A one-dimensional cluster A₂B₂C with contact forces

The real line holds two bosons A of mass 5, two bosons B of mass 2 and one particle C of mass 2. H = Σpᵢ²/2mᵢ + Σgᵢⱼδ(xᵢ − xⱼ) over ten pairs (ħ = 1), where g(AA) = −2, g(AB) = −1, g(AC) = −3, g(BB) = −3 and g(BC) = −1. Is A₂B₂C stable, and where is the bottom E of its spectrum?

Decimal bounds, including those on the margin of stability, are rounded outwards (lower ones down, upper ones up). Percentages come from the printed bounds.

A pair of reduced mass μ has the cusp exp(−κ|x|), with κ = −μg: κ(AA) = 2 × 5/2 = 5, κ(AB) = 1 × 10/7 = 10/7, κ(AC) = 3 × 10/7 = 30/7, κ(BB) = 3 × 1 = 3 and κ(BC) = 1 × 1 = 1. So A₂ is bound at −½ × 5 × 2 = −5, AB is bound at −½ × 10/7 × 1 = −5/7, AC is bound at −½ × 30/7 × 3 = −45/7, B₂ is bound at −½ × 3 × 3 = −9/2 and BC is bound at −½ × 1 × 1 = −1/2.

Hall–Post: the internal kinetic energy is the sum of the pairs' relative ones with weights (mᵢ + mⱼ)/16, and each weight divides that pair's energy. That gives E ≥ −5/(5/8) − 4 × (5/7)/(7/16) − 2 × (45/7)/(7/16) − (9/2)/(1/4) − 2 × (1/2)/(1/4) = −3230/49 ≥ −65.9184.

Barta: E is at least the least Hψ/ψ of any positive ψ. The product ψ of the ten cusps cancels every δ, and decays in each gap at the rate a = Σκ of the pairs spanning it. With vᵢ = −∂ᵢ ln ψ/mᵢ, the 16 orderings up to reflection have
ordering | a | v | Hψ/ψ = −Σ½mv² | probability
AABBC | 85/7, 100/7, 108/7, 74/7 | −17/7, −3/7, −4/7, 17/7, 37/7 | −2419/49 | 0.0379
AABCB | 85/7, 100/7, 108/7, 48/7 | −17/7, −3/7, −4/7, 30/7, 24/7 | −2237/49 | 0.0584
AACBB | 85/7, 100/7, 54/7, 48/7 | −17/7, −3/7, 23/7, 3/7, 24/7 | −1859/49 | 0.1169
ABABC | 85/7, 113/7, 108/7, 74/7 | −17/7, −2, 1/7, 17/7, 37/7 | −2579/49 | 0.0335
ABACB | 85/7, 113/7, 108/7, 48/7 | −17/7, −2, 1/7, 30/7, 24/7 | −2397/49 | 0.0517
ABBAC | 85/7, 113/7, 99/7, 74/7 | −17/7, −2, 1, 5/7, 37/7 | −2399/49 | 0.0366
ABBCA | 85/7, 113/7, 99/7, 85/7 | −17/7, −2, 1, 1, 17/7 | −1739/49 | 0.0319
ABCAB | 85/7, 113/7, 113/7, 48/7 | −17/7, −2, 0, 13/7, 24/7 | −1917/49 | 0.0494
ABCBA | 85/7, 113/7, 113/7, 85/7 | −17/7, −2, 0, 2, 17/7 | −1837/49 | 0.0140
ACABB | 85/7, 99/7, 54/7, 48/7 | −17/7, −1, 9/7, 3/7, 24/7 | −1559/49 | 0.1181
ACBAB | 85/7, 99/7, 113/7, 48/7 | −17/7, −1, −1, 13/7, 24/7 | −1819/49 | 0.0564
BAABC | 48/7, 113/7, 108/7, 74/7 | −24/7, −13/7, 1/7, 17/7, 37/7 | −2659/49 | 0.0594
BAACB | 48/7, 113/7, 108/7, 48/7 | −24/7, −13/7, 1/7, 30/7, 24/7 | −2477/49 | 0.0916
BABAC | 48/7, 113/7, 99/7, 74/7 | −24/7, −13/7, 1, 5/7, 37/7 | −2479/49 | 0.0648
BACAB | 48/7, 113/7, 113/7, 48/7 | −24/7, −13/7, 0, 13/7, 24/7 | −1997/49 | 0.0438
BBAAC | 48/7, 54/7, 99/7, 74/7 | −24/7, −3/7, −9/7, 5/7, 37/7 | −317/7 | 0.1356
The least value, in BAABC, proves E ≥ −2659/49 ≥ −54.2654. The probabilities go as 1/Πa, halved for ABCBA and BACAB with no separate mirror image, and averaging with their unrounded values gives E ≤ −43.5568.

The v need not be a gradient. Squaring ∂ᵢ + mᵢvᵢ proves E ≥ −max Σ½mv² whenever the separation speeds of two neighbours, before and after their exchange, add up to at least −2g: 4 for AA, 2 for AB, 6 for AC, 6 for BB and 2 for BC. The optimum rounds to this, with v reversed and negated in mirror images.
ordering | v | Σ½mv²
AABBC | −2.39, −0.39, −0.4, 2.6, 4.75 | 44.143
AABCB | −2.47, −0.47, −0.19, 3.84, 3.69 | 44.2023
AACBB | −2.61, −0.61, 3.04, 1.01, 4.01 | 44.3023
ABABC | −2.34, −1.76, 0.25, 2.31, 4.68 | 44.18135
ABACB | −2.44, −1.58, 0.14, 3.83, 3.46 | 44.0699
ABBAC | −2.41, −2.02, 0.98, 0.92, 4.74 | 44.14465
ABBCA | −2.62, −2.21, 0.79, 0.72, 2.9 | 44.2126
ABCAB | −2.67, −1.81, −0.22, 2.09, 3.49 | 44.2471
ABCBA | −2.67, −2.07, 0, 2.07, 2.67 | 44.2143
ACABB | −2.95, −0.99, 1.36, 0.97, 3.97 | 44.06215
ACBAB | −2.9, −0.83, −0.42, 1.97, 3.56 | 44.26615
BAABC | −3.14, −1.72, 0.28, 2, 4.77 | 44.2045
BAACB | −2.99, −1.85, 0.15, 4.02, 3.25 | 44.2755
BABAC | −3.34, −1.73, 0.61, 0.89, 4.82 | 44.2226
BACAB | −3.27, −2.13, 0, 2.13, 3.27 | 44.0703
BBAAC | −3.75, −0.75, −1.09, 0.91, 4.95 | 44.168
In BBAAC, for instance, BB has 2 × 3 = 6, BA has −0.34 + 2.34 = 2 with BABAC, AA has 2 × 2 = 4 and AC has 4.04 + 1.96 = 6 with BBACA. Hence E ≥ −44.3023.

For an upper bound, let the rate in a gap depend freely on the two groups that it separates: a = 12.9 for A–AB₂C, 7 for B–A₂BC, 9.9 for C–A₂B₂, 14.9 for A₂–B₂C, 16.3 for AB–ABC, 14.8 for AC–AB₂, 8.8 for B₂–A₂C and 14.9 for BC–A₂B.
ordering | probability, rounded to sum to 1 | v | Σ½mv² | contacts Σga
AABBC | 0.0419 | −2.58, −0.4, 0, 2.5, 4.95 | 47.79 | −25.8 − 14.9 − 44.7 − 9.9 = −95.3
AABCB | 0.0593 | −2.58, −0.4, 0, 3.95, 3.5 | 44.89 | −25.8 − 14.9 − 14.9 − 7 = −62.6
AACBB | 0.1004 | −2.58, −0.4, 3.05, 0.9, 3.5 | 39.40 | −25.8 − 44.7 − 8.8 − 21 = −100.3
ABABC | 0.0383 | −2.58, −1.7, 0.28, 2.5, 4.95 | 50.48 | −12.9 − 16.3 − 14.9 − 9.9 = −54
ABACB | 0.0542 | −2.58, −1.7, 0.28, 3.95, 3.5 | 47.58 | −12.9 − 16.3 − 44.7 − 7 = −80.9
ABBAC | 0.0386 | −2.58, −1.7, 0.75, 0.98, 4.95 | 47.00 | −12.9 − 48.9 − 14.8 − 29.7 = −106.3
ABBCA | 0.0296 | −2.58, −1.7, 0.75, 0.95, 2.58 | 37.64 | −12.9 − 48.9 − 14.8 − 38.7 = −115.3
ABCAB | 0.0496 | −2.58, −1.7, 0, 1.86, 3.5 | 40.43 | −12.9 − 16.3 − 48.9 − 7 = −85.1
ABCBA | 0.0134 | −2.58, −1.7, 0, 1.7, 2.58 | 39.06 | −12.9 − 16.3 − 16.3 − 12.9 = −58.4
ACABB | 0.1011 | −2.58, −0.95, 1.2, 0.9, 3.5 | 34.20 | −38.7 − 44.4 − 8.8 − 21 = −112.9
ACBAB | 0.0546 | −2.58, −0.95, −0.75, 1.86, 3.5 | 39.01 | −38.7 − 14.8 − 16.3 − 7 = −76.8
BAABC | 0.0706 | −3.5, −1.86, 0.28, 2.5, 4.95 | 51.85 | −7 − 32.6 − 14.9 − 9.9 = −64.4
BAACB | 0.0999 | −3.5, −1.86, 0.28, 3.95, 3.5 | 48.95 | −7 − 32.6 − 44.7 − 7 = −91.3
BABAC | 0.0711 | −3.5, −1.86, 0.75, 0.98, 4.95 | 48.37 | −7 − 16.3 − 14.8 − 29.7 = −67.8
BACAB | 0.0457 | −3.5, −1.86, 0, 1.86, 3.5 | 41.80 | −7 − 48.9 − 48.9 − 7 = −111.8
BBAAC | 0.1317 | −3.5, −0.9, −1.2, 0.98, 4.95 | 43.56 | −21 − 8.8 − 29.6 − 29.7 = −89.1
The unrounded entries give E ≤ −43.8685, and sums of 3, 8 and 24 such functions, with identical particles told apart and then symmetrized, give −43.9115, −43.9725 and −44.0037 (4.0 s).

Against E ≤ −44.0037, relative gaps are 50% for Hall–Post, 23% for Barta and 0.43% for the unrounded v, whose bound is −44.1908 (50 ms). Uncertified, the optimum's multipliers (and the trial state) give probability 0.127 (0.128) to BBAAC, 0.115 (0.108) to BAACB and 0.085 (0.095) to ACABB, the trial state's three likeliest orderings, while ⟨δ⟩ is 7.20 (7.28) for AA, 4.07 (4.09) for AB, 6.30 (6.22) for AC, 4.17 (4.12) for BB and 3.70 (3.64) for BC.

The same bound on the fragments gives thresholds of at least −29.5671 for B + A₂BC, at least −28.7000 for B₂ + A₂C, at least −18.4351 for A + AB₂C, at least −17.8496 for C + A₂B₂, at least −13.7336 for AC + AB₂, at least −11.4395 for A₂ + B₂C, at least −9.5008 for AB + ABC and at least −8.1019 for BC + A₂B. So A₂B₂C is stable, by at least 14.4366, or about 33% of |E|.